Bosons with three-body repulsion on the two-leg ladder at filling 1

Each site of the infinite two-leg ladder holds any number of bosons, n = b†b. A site has 2 leg bonds and 1 rung bond.
H = −Σ_leg K_ij − ¼ Σ_rung K_ij + Σ u_i, with K_ij = b_i†b_j + h.c. and u = −5n(n − 1) + (20/3)n(n − 1)(n − 2).
Bound e, the lowest energy per site at mean density ⟨n⟩ = 1.

Bounds and percentage ranges are rounded outwards (lower ends down, upper ends up), and the tail's coefficients down. Gaps and other percentages come from the printed numbers.

Anderson's bound writes H as a sum of overlapping cluster Hamiltonians h, each at least its lowest level. A chemical potential handles the density: replacing u by v = u + 5.1n shifts e by 5.1. Each h conserves N = Σ n, so small N can be diagonalized (levels at or near the minimum are rounded down, to certified floors). For the tail of large N, h is bounded by a sum of one-site floors, since ±K_ij ≤ n_i + n_j.
A leg bond has h = −K₁₂ + (4/9)(v₁ + v₂). On |1, 1⟩, |2, 0⟩ (symmetrized) it is [68/15, −2; −2, 4/45]. For N = 0…4 the lowest levels are 0, 1.267, −0.6786, 0.087, −0.673. For whole n the floor is (80/27)n³ − (100/9)n² + 9.4148n ≥ 10n − 21.912 on each end, so h ≥ 10N − 43.824, which is at least 6.176 from N = 5 on.
A rung bond has 1/4 times the h of a leg bond.
So e ≥ −5.1 − 0.6786 + 1/2 × (−0.1697) ≥ −5.864.

Trial states bound e from above. The best Gutzwiller product of one-site states that was found has probabilities P(0), P(1), … ≈ 0.428, 0.148, 0.420, 0.004, <0.001, … with |⟨b⟩| = 0.68. From its unrounded amplitudes, on-site energy −4.16 and hopping −1.026 give e ≤ −5.186. Products of clusters of 2 sites, holding 1/2 of the leg bonds, give −5.245. Matrix-product states of bond dimension 2, 4, 8 and 12 give −5.243, −5.325, −5.347 and −5.355.

In the table, a cluster's bonds first have equal weights within a class, each with its share of its ends. Then each u, n and bond gets its own weight. The chemical potential is optimized for every entry. Sectors up to the listed N are certified one by one, on symmetric states, which hold the lowest level by Perron–Frobenius. A star is all the bonds at one site. A double star is a bond and every bond that touches it. 'With all neighbours' adds every adjacent site, and all bonds among them. Gaps from the reweighted bounds to −5.355 are relative to T = 0.795, the size of the hopping energy in the matrix-product state.
clusters | sites | N ≤ | states in the largest sector | e ≥ (equal) | e ≥ (reweighted) | gap | seconds
bonds | 2, 2 | 24 | 13 | −5.864 | −5.864 | 64% | 0.3
stars | 4 | 13 | 308 | −5.539 | −5.503 | 19% | 1
4-rings | 4 | 10 | 76 | −5.718 | −5.718 | 46% | 0.09
double stars | 6, 6 | 18 | 16852 | −5.510 | −5.441 | 11% | 44
two 4-rings on one bond | 6 | 15 | 3936 | −5.498 | −5.478 | 15% | 3
bonds with all neighbours | 6, 6 | 18 | 16852 | −5.512 | −5.441 | 11% | 31

Once averaged over the lattice's symmetries, a state has the same ⟨n⟩, ⟨u⟩ and ⟨K⟩ throughout each class, and reweighting exploits that. The optimum of the equally weighted bonds with all neighbours has these uncertified averages (leaving out a cluster whose bonds' best weights are nearly 0, where any missing share lies):
part | averages | its best share of the class's u or K
α: 2 sites of degree 3 | ⟨n⟩ = 0.88, ⟨u⟩ = −3.86 | 0.83
β: 2 sites of degree 1 | ⟨n⟩ = 1.12, ⟨u⟩ = −5.17 | 0.15
γ: 2 sites of degree 2 | ⟨n⟩ = 1.00, ⟨u⟩ = −4.46 | 0.02
1 leg bond α–α | ⟨K⟩ = 0.68 | 0.48
2 leg bonds α–β | ⟨K⟩ = 1.03 | 0.52
2 rung bonds α–γ | ⟨K⟩ = 0.25 | 0.99
1 leg bond γ–γ | ⟨K⟩ = 1.22 | <0.01
After reweighting, ⟨u⟩ = −4.44 on sites, ⟨K⟩ = 0.92 to 0.94 on leg bonds and ⟨K⟩ = 0.60 on rung bonds. Leaving the weights of n, of u or of the bonds unoptimized gives −5.501, −5.501 or −5.503. With all weights free, also making equivalent sites agree on every P(n) up to n = 4 gives −5.439. Thus −5.439 ≤ e ≤ −5.355, and the Gutzwiller bound is too high by 21% to 32% of T.

With the hopping scaled by s, using reweighted two 4-rings on one bond:
s | e ≥ | Gutzwiller e ≤ | its largest |⟨b⟩|
1/4 | −5.026 | −4.999 | 0
1/2 | −5.109 | −4.999 | 0
3/4 | −5.257 | −5.008 | 0.36
5/4 | −5.772 | −5.491 | 0.78
3/2 | −6.132 | −5.863 | 0.84
2 | −6.988 | −6.714 | 0.89
As e is concave in s, the true hopping energy at s = 1 is at least (−6.132 + 5.355)/0.5 = −1.554 and at most (−5.355 + 5.109)/0.5 = −0.492.